Charge transfer with four strictly correlated electrons on 8 sites of a face-centred cubic lattice

A finite lattice model has four electrons, at most one per site. With coordinates in units of 1/√2, the sites are A (0,0,0), B (1,1,0), C (0,2,0), D (0,1,1), E (2,1,1), F (1,2,1), G (0,3,1), H (0,2,2). The screened pair energy 100 exp(−r/2)/r is rounded to w = 61, 35, 24, 18, 15 at squared distances r² = 1, 2, 3, 4, 5. For 0 ≤ x ≤ 0.9 the mean occupations are ρ = A x, B 0.9 − x, C 0.6, D 0.6, E 0.1 + x, F 1 − x, G 0.4, H 0.4. A plan is a mixture of configurations (lists of occupied sites) with these means, and V(x) is the least mean repulsion of any plan.

The pair energies are
   B  C  D  E  F  G  H
A 61 35 61 24 24 15 18
B    61 61 61 61 24 24
C       61 24 61 61 35
D          35 61 35 61
E             61 18 24
F                61 61
G                   61

Lower bounds. For a potential u on the sites, let c be the least of repulsion minus summed u over the 70 configurations. Averaging over a plan gives V(x) ≥ c + Σ u_i ρ_i(x), a line of slope u_A + u_E − u_B − u_F. Each u below is optimal at the stated x, and a configuration that attains c is in brackets.
1. At x = 0, u = (9, 78, 63, 83, 15, 89, 0, 20) has c = 249 − 196 = 53 (ABFH) and Σuρ = 256.3 − 143x, so V ≥ 309.3 − 143x.
2. At x = 0.9, u = (15, 61, 52, 95, 15, 78, 0, 15) has c = 240 − 177 = 63 (ACDE) and Σuρ = 228.6 − 109x, so V ≥ 291.6 − 109x.
3. Lines 1 and 2 cross at x ≈ 0.52, where u = (9, 55, 46, 83, 9, 78, 0, 9) has c = 303 − 216 = 87 (ACDF) and Σuρ = 209.4 − 115x, so V ≥ 296.4 − 115x.
4. Lines 1 and 3 cross at x ≈ 0.46, where u = (20, 83, 63, 94, 20, 89, 0, 20) has c = 249 − 212 = 37 (ABFH) and Σuρ = 267.9 − 132x, so V ≥ 304.9 − 132x.

Upper bounds. At both ends, and wherever the highest line changes, a plan attains it:
x = 0: 0.4 BCFH + 0.4 BDFG + 0.1 BCDF + 0.1 CDEF costs 0.4·303 + 0.4·303 + 0.1·366 + 0.1·303 = 309.3.
Lines 1 and 4, x = 4.4/11 = 0.4: 0.4 ACEH + 0.4 BDFG + 0.1 BCDF + 0.1 CDEF costs 0.4·160 + 0.4·303 + 0.1·366 + 0.1·303 = 252.1.
Lines 4 and 3, x = 8.5/17 = 0.5: 0.4 ACEH + 0.3 BDFG + 0.1 ACDF + 0.1 BDEG + 0.1 CDEF costs 0.4·160 + 0.3·303 + 0.1·303 + 0.1·234 + 0.1·303 = 238.9.
Lines 3 and 2, x = 4.8/6 = 0.8: 0.4 ACEH + 0.3 ADEG + 0.1 ACDF + 0.1 BDEG + 0.1 CDEF costs 0.4·160 + 0.3·188 + 0.1·303 + 0.1·234 + 0.1·303 = 204.4.
x = 0.9: 0.4 ACEH + 0.4 ADEG + 0.1 ACDE + 0.1 CDEF costs 0.4·160 + 0.4·188 + 0.1·240 + 0.1·303 = 193.5.
Mixing neighbouring plans attains it in between, so V is exact throughout. Its greatest sag below its end-to-end chord is 6.07, and relative to that the largest gap was 28% with 2 lines and 11% with 3.

At a kink two potentials are optimal, so their difference stops a combination of counts n from fluctuating:
x | slope | in every optimal plan
0.4 | −143 → −132 | 11n(AD) + 5n(BE) = 16
0.5 | −132 → −115 | 11n(G) − 6n(C) − 17n(B) = −6, and also n(BC) = 1
0.8 | −115 → −109 | n(D) − n(FG) = 0
For any bias b between −132 and −115, V(x) − bx is least at x = 0.5.